LiBe⁶⁺ at a bond length of 0.5: from a local energy fitted at a few configurations to a proof

An electron moves around two fixed nuclei on the z axis: A, of charge 4, at z = −0.25, and B, of charge 3, at z = 0.25. Its distances are a from A and b from B. E is the ground-state energy. In atomic units, without the constant Coulomb energy between A and B,
  H = −∇²/2 + V, with V = −4/a − 3/b.
A large variational calculation gives E ≈ −14.61515 (computed), and the continuum starts at 0. The task is to prove a lower bound without a basis set.

The configurations are |a − b| ≤ 0.5 ≤ a + b. Let c = (a² + b² − 0.25)/(2ab), the cosine of the angle between the directions to A and B. The lowest state is unique and has no nodes, so it is a function of a and b. With Δ = ∇²,
  |∇a|² = 1, |∇b|² = 1, ∇a·∇b = c, Δa = 2/a, Δb = 2/b.

The local energy of φ = exp(−S) is
  W = Hφ/φ = V + ΔS/2 − |∇S|²/2.
For any state ψ of this form, integration by parts gives ⟨ψ|H − W|ψ⟩ = ∫|∇ψ − ψ∇φ/φ|²/2 ≥ 0, so E ≥ inf W (Barta's inequality). Here S must be finite inside the region. It may have cusps, but no kink across a surface, which would add a delta function to W. It is easy to choose the coefficients that maximize the lowest W on a sample of configurations, but that proves nothing, since the optimum tends to push W down wherever it is not sampled. So minimize W numerically to find a counterexample, a simple configuration where W is lower, add it to the sample, and optimize again. The coefficients are rounded one at a time, optimizing the rest again. Rounding can lower W a little. The final bound is a round number just below inf W, and its gap to E comes from the printed numbers. Where W can diverge, the constraint is that its leading coefficient is not negative. Limits are for ε → 0⁺.

Take S = αa + βb + γ ln(2.5 − a + b) + δ ln(a + b), for which
  W = (α − 4)/a + (β − 3)/b − γ/(a(2.5 − a + b)) + γ/(b(2.5 − a + b)) − γ/(2.5 − a + b)² + γc/(2.5 − a + b)² + δ/(a(a + b)) + δ/(b(a + b)) − δ/(a + b)² − δc/(a + b)² − (α − γ/(2.5 − a + b) + δ/(a + b))²/2 − (β + γ/(2.5 − a + b) + δ/(a + b))²/2 − c(α − γ/(2.5 − a + b) + δ/(a + b))(β + γ/(2.5 − a + b) + δ/(a + b)).
The last two terms of S were picked by scanning about 40 simple ones, with constants sized from the variational wave function. That scan already optimized S over all configurations, and proved E ≥ −14.83 with
  S = 9.27a − 4.037b + 15 ln(2.5 − a + b) − 0.1 ln(a + b).
Here the coefficients are found again from a sample, and the known optimum's gap to E sets how finely to round, and when to stop.

Begin with a sample of typical configurations, drawn at random from the variational wave function and moved to the nearest points of a coarse grid:
  a = 0.34, b = 0.24 (on the side of B): W ≈ −24.26 + 2.941α + 4.167β + 0.2553γ + 10.68δ − (0.7071α − 0.3328β − 0.4333γ + 0.6454δ)² − (0.6239β + 0.26γ + 1.076δ)²
  a = 0.15, b = 0.55 (on the side of A): W ≈ −32.12 + 6.667α + 1.818β − 1.737γ + 9.153δ − (0.7071α + 0.3214β − 0.133γ + 1.469δ)² − (0.6298β + 0.2172γ + 0.8998δ)²
  a = 0.6, b = 0.7 (on the side of A): W ≈ −10.95 + 1.667α + 1.429β − 0.1338γ + 1.367δ − (0.7071α + 0.5051β − 0.0777γ + 0.9324δ)² − (0.4949β + 0.1903γ + 0.3807δ)²
  a = 0.5, b = 0.4 (on the side of B): W ≈ −15.5 + 2α + 2.5β + 0.1042γ + 3.272δ − (0.7071α + 0.2828β − 0.1768γ + 1.1δ)² − (0.6481β + 0.27γ + 0.7201δ)²
  a = 0.4, b = 0.5 (on the side of A): W ≈ −16 + 2.5α + 2β − 0.281γ + 3.27δ − (0.707α + 0.283β − 0.163γ + 1.1δ)² − (0.648β + 0.249γ + 0.72δ)²

Round 1. The best coefficients for the sample are about δ = −1, γ = −9.7, β = 6.123 and α = 0.88, and the lowest W in it is then −13.96. That is above the computed E, so W must be lower somewhere else.
A counterexample is a = 0.5 + ε, b = ε (at B), where
  εW → β + γ/2 + 2δ − 3.
With these coefficients that is −3.7, so W → −∞. Add it to the sample.

Round 2. The best coefficients for the sample are about δ = −0.14, γ = 13.74, β = −3.59 and α = 8.86, and the lowest W in it is then −14.56. That is above the computed E, so W must be lower somewhere else.
A counterexample is a = 0.49985, b = 0.00015 (between A and B, on the side of B), where
  W ≈ −20008.002 + 2.0006002α + 6666.6667β + 3331.3334γ + 13337.335δ − (0.70710678α − 0.70710678β − 0.70700073γ)².
With these coefficients that is −19.15. Add it to the sample.

Round 3. The best coefficients for the sample are about δ = −0.14, γ = 13.8, β = −3.61 and α = 8.883, and the lowest W in it is then −14.56. That is above the computed E, so W must be lower somewhere else.
A counterexample is a = 0.485, b = 0.015 (between A and B, on the side of B), where
  W ≈ −208.25 + 2.0619α + 66.667β + 31.34γ + 137.46δ − (0.70711α − 0.70711β − 0.69666γ)².
With these coefficients that is −17.96. Add it to the sample.

Round 4. The best coefficients for the sample are about δ = −0.14, γ = 14.2, β = −3.748 and α = 9.023, and the lowest W in it is then −14.58. That is above the computed E, so W must be lower somewhere else.
A counterexample is a = 0.45, b = 0.05 (between A and B, on the side of B), where
  W ≈ −68.889 + 2.2222α + 20β + 8.0121γ + 44.444δ − (0.70711α − 0.70711β − 0.67344γ)².
With these coefficients that is −16.53. Add it to the sample.

Round 5. The best coefficients for the sample are about δ = −0.13, γ = 15.23, β = −4.117 and α = 9.383, and the lowest W in it is then −14.64.
A counterexample is a = 0.4, b = 0.1 (between A and B, on the side of B), where
  W ≈ −40 + 2.5α + 10β + 2.996γ + 25δ − (0.7071α − 0.7071β − 0.6428γ)².
With these coefficients that is −15.40. Add it to the sample.

Round 6. The best coefficients for the sample are about δ = −0.096, γ = 15, β = −4.039 and α = 9.272, and the lowest W in it is then −14.72.
A counterexample is a = 0.6, b = 0.3 (on the side of B), where
  W ≈ −16.67 + 1.667α + 3.333β + 0.6657γ + 3.635δ − (0.7071α + 0.3928β − 0.1428γ + 1.222δ)² − (0.5879β + 0.2672γ + 0.6533δ)².
With these coefficients that is −14.85. Add it to the sample.

Round 7. The best coefficients for the sample are about δ = −0.116, γ = 16, β = −4.37 and α = 9.635, and the lowest W in it is then −14.74.
A counterexample is a = 0.1, b = 0.4 (between A and B, on the side of A), where
  W ≈ −47.5 + 10α + 2.5β − 2.9337γ + 25δ − (0.70711α − 0.70711β − 0.50508γ)².
With these coefficients that is −15.23. Add it to the sample.

Round 8. The best coefficients for the sample are about δ = −0.13, γ = 14.2, β = −3.645 and α = 8.982, and the lowest W in it is then −14.79.
A counterexample is a = ε, b = 0.5 + ε (at A), where
  εW → α − γ/3 + 2δ − 4.
With these coefficients that is −0.011, so W → −∞. Add it to the sample.

Round 9. The best coefficients for the sample are about δ = −0.126, γ = 14.4, β = −3.73 and α = 9.056, and the lowest W in it is then −14.79.
A counterexample is a = 0.02, b = 0.48 (between A and B, on the side of A), where
  W ≈ −206.25 + 50α + 2.08333β − 16.4163γ + 104.167δ − (0.707107α − 0.707107β − 0.477775γ)².
With these coefficients that is −15.41. Add it to the sample.

Round 10. The best coefficients for the sample are about δ = −0.12, γ = 14.7, β = −3.85 and α = 9.161, and the lowest W in it is then −14.79.
A counterexample is a = 0.05, b = 0.45 (between A and B, on the side of A), where
  W ≈ −86.67 + 20α + 2.222β − 6.368γ + 44.44δ − (0.7071α − 0.7071β − 0.4877γ)².
With these coefficients that is −15.07. Add it to the sample.

Round 11. The best coefficients for the sample are about δ = −0.108, γ = 15.3, β = −4.09 and α = 9.372, and the lowest W in it is then −14.80.
A counterexample is a = 0.4, b = 0.7 (on the side of A), where
  W ≈ −14.286 + 2.5α + 1.4286β − 0.4191γ + 2.1547δ − (0.70711α + 0.50508β − 0.072154γ + 1.102δ)² − (0.49487β + 0.17674γ + 0.44988δ)².
With these coefficients that is −14.89. Add it to the sample.

Round 12. The best coefficients for the sample are about δ = −0.097, γ = 15, β = −4.02 and α = 9.245, and the lowest W in it is then −14.80.
A counterexample is a = 0.07, b = 0.43 (between A and B, on the side of A), where
  W ≈ −64.12 + 14.286α + 2.3256β − 4.4264γ + 33.223δ − (0.70711α − 0.70711β − 0.49448γ)².
With these coefficients that is −14.87. Add it to the sample.

Round 13. The best coefficients for the sample are about δ = −0.089, γ = 15.4, β = −4.19 and α = 9.39, and the lowest W in it is then −14.81.
A counterexample is a = 0.24, b = 0.57 (on the side of A), where
  W ≈ −21.93 + 4.1667α + 1.7544β − 0.91679γ + 5.0477δ − (0.70711α + 0.34244β − 0.12886γ + 1.2957δ)² − (0.61866β + 0.21861γ + 0.76377δ)².
With these coefficients that is −14.86. Add it to the sample.

Round 14. The best coefficients for the sample are about δ = −0.089, γ = 14.5, β = −3.86 and α = 9.05, and the lowest W in it is then −14.82.
No configuration is much lower now. With S = 9.05a − 3.86b + 14.5 ln(2.5 − a + b) − 0.089 ln(a + b), the inequality W ≥ −14.84, with its denominators cleared, was verified rigorously for all configurations by Bernstein subdivision. That proves E ≥ −14.84, which leaves a gap of 0.22 to the computed E. This bound is worse than the −14.83 that the scan had already proved. Without rounding, the lowest W in the sample could reach −14.82 (computed). So no coefficients can give more than about that, and the rest of the gap needs more terms.